Spectral gap of a quantum graph with seven vertices and 13 wires

The wires are AB, AC, AF, BD, BE, DE, EF, EG, FG of length 1; BF, CD, CG, DG of length 3. The Hamiltonian is −d²/dx², with ψ continuous and outgoing slopes that add up to zero at each vertex, so λ₁ = 0. Bound the gap λ₂. Does an extra wire raise it or lower it?

Bounds are rounded outwards (lower ones down, upper ones up). Percentages and ratios come from the printed bounds.

No single cut disconnects the graph, so rearrangement compares it with a ring of the same length 21: λ₂ ≥ 4π²/441 ≥ 0.0895.

From above, take ψ linear on each wire, with A = 3, B = −3, C = 12, D = −2, E = −4, F = −3, G = −2.

wire | ℓ | ∫ψ′² | ∫ψ | ∫ψ²
AB | 1 | 36 | 0 | 3
AC | 1 | 81 | 15/2 | 63
AF | 1 | 36 | 0 | 3
BD | 1 | 1 | −5/2 | 19/3
BE | 1 | 1 | −7/2 | 37/3
BF | 3 | 0 | −9 | 27
CD | 3 | 196/3 | 15 | 124
CG | 3 | 196/3 | 15 | 124
DE | 1 | 4 | −3 | 28/3
DG | 3 | 0 | −6 | 12
EF | 1 | 1 | −7/2 | 37/3
EG | 1 | 4 | −3 | 28/3
FG | 1 | 1 | −5/2 | 19/3
all | 21 | 887/3 | 9/2 | 412

With its mean removed, λ₂ ≤ (887/3)/(412 − (9/2)²/21) = 24836/34527 ≤ 0.7194.

On all such functions, ∫ψ′² − 0.69∫ψ² has the diagonal (2.31, 1.953, 0.05667, 0.8267, 3.08, 1.953, 0.8267) and the off-diagonals −1.115 for ℓ = 1 and −0.6783 for ℓ = 3. Of its pivots 2.31, 1.42, −0.686, 1.72, 1.46, 0.954, 1.00, one is negative, so these functions' gap exceeds 0.69. The rest of a general ψ vanishes at the vertices, adds its energy without a cross term, and costs at least π²/9. By Cauchy–Schwarz, 1/λ₂ ≤ 1/0.69 + 9/π², so λ₂ ≥ 0.4235. Dividing the wires into equal elements, the same two arguments give:

length | nodes | lower | upper | width/upper | time
1 | 15 | 0.513 | 0.542 | 5.4% | 2 ms
1/2 | 36 | 0.5179 | 0.5249 | 1.3% | 3 ms
1/4 | 78 | 0.5188 | 0.5206 | 0.35% | 6 ms
1/8 | 162 | 0.51908 | 0.51952 | 0.085% | 20 ms

On a wire of length ℓ, a solution of energy k² is fixed by its end values, which allows an exact count. The number of levels below k² is Σ⌊kℓ/π⌋ plus the number of negative Gaussian pivots of the vertex matrix with diagonal Σ cot kℓ and off-diagonals −1/sin kℓ.

Here every kℓ is below π, so only the pivots count.

k | pivots, A to G | count
0.72052 | 3.42, 2.07, −1.09, 2.46, 2.26, 0.217, 0.0073 | 1
0.72053 | 3.42, 2.07, −1.09, 2.46, 2.26, 0.217, −0.00052 | 2

The count alone gives 0.519149 ≤ λ₂ ≤ 0.519164, and its lower bound is 5.8 times the first one.

An extra wire adds both a connection and some length. The same count is repeated for four of the 21 pairs of vertices, starting where the trial ψ differs most.

added | ℓ | trial ψ at its vertices | new λ₂ ≥ | new λ₂ ≤ | change of midpoint
CE | 1 | 12, −4 | 0.62151 | 0.62152 | +20%
CE | 3 | 12, −4 | 0.52047 | 0.52048 | +0.25%
CE | 8 | 12, −4 | 0.17354 | 0.17355 | −67%
AE | 1 | 3, −4 | 0.52922 | 0.52923 | +1.9%
AE | 3 | 3, −4 | 0.51184 | 0.51185 | −1.4%
AE | 8 | 3, −4 | 0.17466 | 0.17467 | −66%
EG | 1 | −4, −2 | 0.51670 | 0.51671 | −0.47%
EG | 3 | −4, −2 | 0.48600 | 0.48601 | −6.4%
EG | 8 | −4, −2 | 0.17044 | 0.17045 | −67%
FG | 1 | −3, −2 | 0.51697 | 0.51698 | −0.42%
FG | 3 | −3, −2 | 0.47940 | 0.47941 | −7.7%
FG | 8 | −3, −2 | 0.16876 | 0.16877 | −67%

Among these, the largest rise is 20%, for CE of length 1, and the largest fall is 67%, for FG of length 8.